Does a stack of three dielectric layers reflect at every angle up to 60°?

An infinite stack of period 1 has thicknesses d = 0.5, 0.4 and 0.1 and permittivities ε = 4, 16 and 12.5. Let ν be the period over the vacuum wavelength, and λ = (2πν)². Light that has angle θ in vacuum obeys −(p u′)′ = λ w u, with p = 1 and w = ε − sin²θ for TE waves, or p = 1/ε and w = 1 − sin²θ/ε for TM waves. The first gap runs from ν₁ to ν₂. Is any frequency in it for both polarizations and all θ ≤ 60°?

Bounds are rounded outwards (lower ones down, upper ones up). Percentages come from the printed numbers.

As θ grows w falls, so by min–max every edge rises, and only ν₂ at 0° and ν₁ at 60° matter. At 0° the two polarizations have the same bands, so start there with TE. The edges are the two lowest antiperiodic eigenvalues λⱼ = 1/xⱼ, and by Hadamard's theorem the period's transfer matrix has (2 + tr T)/4 = Π(1 − λxⱼ). A layer with r = d/p, m = wd and φ² = λrm multiplies (u, pu′) by [[cos φ, r sin φ/φ], [−λm sin φ/φ, cos φ]]. The running product T is a power series with exact rational coefficients, shown here cut short and rounded:

through layer | r | m | T₁₁ | T₁₂ | T₂₁ | T₂₂
1 | 0.5 | 2 | 1 − 0.5λ + 0.041667λ² | 0.5 − 0.083333λ | −2λ + 0.33333λ² | 1 − 0.5λ + 0.041667λ²
2 | 0.4 | 6.4 | 1 − 2.58λ + 1.4294λ² | 0.9 − 1.094λ | −8.4λ + 8.824λ² | 1 − 4.98λ + 2.8534λ²
3 | 0.1 | 1.25 | 1 − 3.4825λ + 2.4912λ² | 1 − 1.6503λ | −9.65λ + 12.600λ² | 1 − 6.1675λ + 4.5562λ²

The full, unrounded product has
(2 + tr T)/4 ≈ 1 − 2.4125 λ + 1.76186 λ² − 0.511548 λ³ + 0.0795837 λ⁴ − 0.00770771 λ⁵ + …

The xⱼ are the Green's operator's eigenvalues, all positive, and Newton's identities give its traces sₙ = Σ xⱼⁿ:
s₁ = Σr Σm/4 = 1×9.65/4 = 2.4125
s₂ ≈ 2.4125 s₁ − 1.76186 × 2 ≈ 2.29644
s₃ ≈ 2.4125 s₂ − 1.76186 s₁ + 0.511548 × 3 ≈ 2.82432
s₄ ≈ 2.4125 s₃ − 1.76186 s₂ + 0.511548 s₁ − 0.0795837 × 4 ≈ 3.68344
s₅ ≈ 2.4125 s₄ − 1.76186 s₃ + 0.511548 s₂ − 0.0795837 s₁ + 0.00770771 × 5 ≈ 4.93152

Since x₁ ≤ s₁, ν₁ ≥ 0.102 (Lyapunov, Krein). The ratio sₙ/sₙ₋₁ bounds x₁ from below, being a weighted mean of the xⱼ. Likewise the roots of (s₃ − xs₂)(s₅ − xs₄) = (s₄ − xs₃)² are Ritz values, and bound x₁ and x₂ from below. From these s₂ to s₅, x² − 1.9122x + 0.74782 ≈ 0, so x₁ ≥ 1.3639 and x₂ ≥ 0.548. Each leaves less of s₅ for the other: x₁⁵ + x₂⁵ ≤ s₅, with x₂ ≤ x₁, gives x₁ ≤ 1.3732 and x₂ ≤ 0.734. The exact traces confirm all four. Without rounding, in terms of ν = 1/(2π√x), and ending at other traces, against a true gap of about 0.064735 (uncertified, from the roots of 2 + tr T):

last trace | ν₁ | ν₂ | share of the gap proved
1 | ≥ 0.102 | ≥ 0.144 | none
2 | [0.129, 0.164] | ≥ 0.153 | none
3 | [0.1338, 0.1436] | ≥ 0.160 | 25.3%
4 | [0.1352, 0.1385] | [0.168, 0.328] | 45.6%
5 | [0.13581, 0.13628] | [0.185, 0.215] | 75.3%
6 | [0.135943, 0.135981] | [0.1972, 0.2028] | 94.6%
7 | [0.1359548, 0.1359575] | [0.20010, 0.20100] | 99.1%
8 | [0.1359557, 0.1359559] | [0.20059, 0.20074] | 99.8%
9 | [0.1359557, 0.1359558] | [0.200676, 0.200699] | 99.98%

For TM at 60°:

through layer | r | m | T₁₁ | T₁₂ | T₂₁ | T₂₂
1 | 2 | 0.40625 | 1 − 0.40625λ + 0.027507λ² | 2 − 0.27083λ | −0.40625λ + 0.055013λ² | 1 − 0.40625λ + 0.027507λ²
2 | 6.4 | 0.38125 | 1 − 4.2263λ + 2.1806λ² | 8.4 − 7.9135λ | −0.7875λ + 0.86056λ² | 1 − 2.3888λ + 1.1845λ²
3 | 1.25 | 0.094 | 1 − 5.2694λ + 3.5245λ² | 9.65 − 11.417λ | −0.8815λ + 1.3059λ² | 1 − 3.2371λ + 2.0848λ²

The full, unrounded product has
(2 + tr T)/4 ≈ 1 − 2.12662 λ + 1.40231 λ² − 0.367754 λ³ + 0.0516630 λ⁴ − 0.00451760 λ⁵ + …

s₁ = Σr Σm/4 = 9.65×0.8815/4 = 2.12661875
s₂ ≈ 2.12662 s₁ − 1.40231 × 2 ≈ 1.71789
s₃ ≈ 2.12662 s₂ − 1.40231 s₁ + 0.367754 × 3 ≈ 1.77438
s₄ ≈ 2.12662 s₃ − 1.40231 s₂ + 0.367754 s₁ − 0.0516630 × 4 ≈ 1.93984
s₅ ≈ 2.12662 s₄ − 1.40231 s₃ + 0.367754 s₂ − 0.0516630 s₁ + 0.00451760 × 5 ≈ 2.18155

From these s₂ to s₅, x² − 1.6611x + 0.58650 ≈ 0, so x₁ ≥ 1.1519 and x₂ ≥ 0.509. Then x₁ ≤ 1.1652 and x₂ ≤ 0.688. The exact traces confirm all four. Without rounding, in terms of ν = 1/(2π√x), and ending at other traces, against a true gap of about 0.058962:

last trace | ν₁ | ν₂ | share of the gap proved
1 | ≥ 0.109 | ≥ 0.154 | none
2 | [0.139, 0.178] | ≥ 0.165 | none
3 | [0.144, 0.157] | ≥ 0.170 | 22.0%
4 | [0.1465, 0.1513] | [0.176, 0.355] | 41.9%
5 | [0.14744, 0.14829] | [0.191, 0.224] | 72.4%
6 | [0.147690, 0.147766] | [0.2032, 0.2089] | 94.0%
7 | [0.1477146, 0.1477205] | [0.20611, 0.20700] | 99.0%
8 | [0.1477165, 0.1477171] | [0.20659, 0.20673] | 99.8%
9 | [0.1477167, 0.1477168] | [0.206666, 0.206686] | 99.98%

So ν₁ at 60° lies in [0.1477167, 0.1477168] for TM, and nine traces likewise put it in [0.13984, 0.13985] for TE, against [0.200676, 0.200699] for ν₂ at 0°. Hence 0.1477168 < ν < 0.200676 is in the gap throughout, which is 82% of the gap proved at 0°.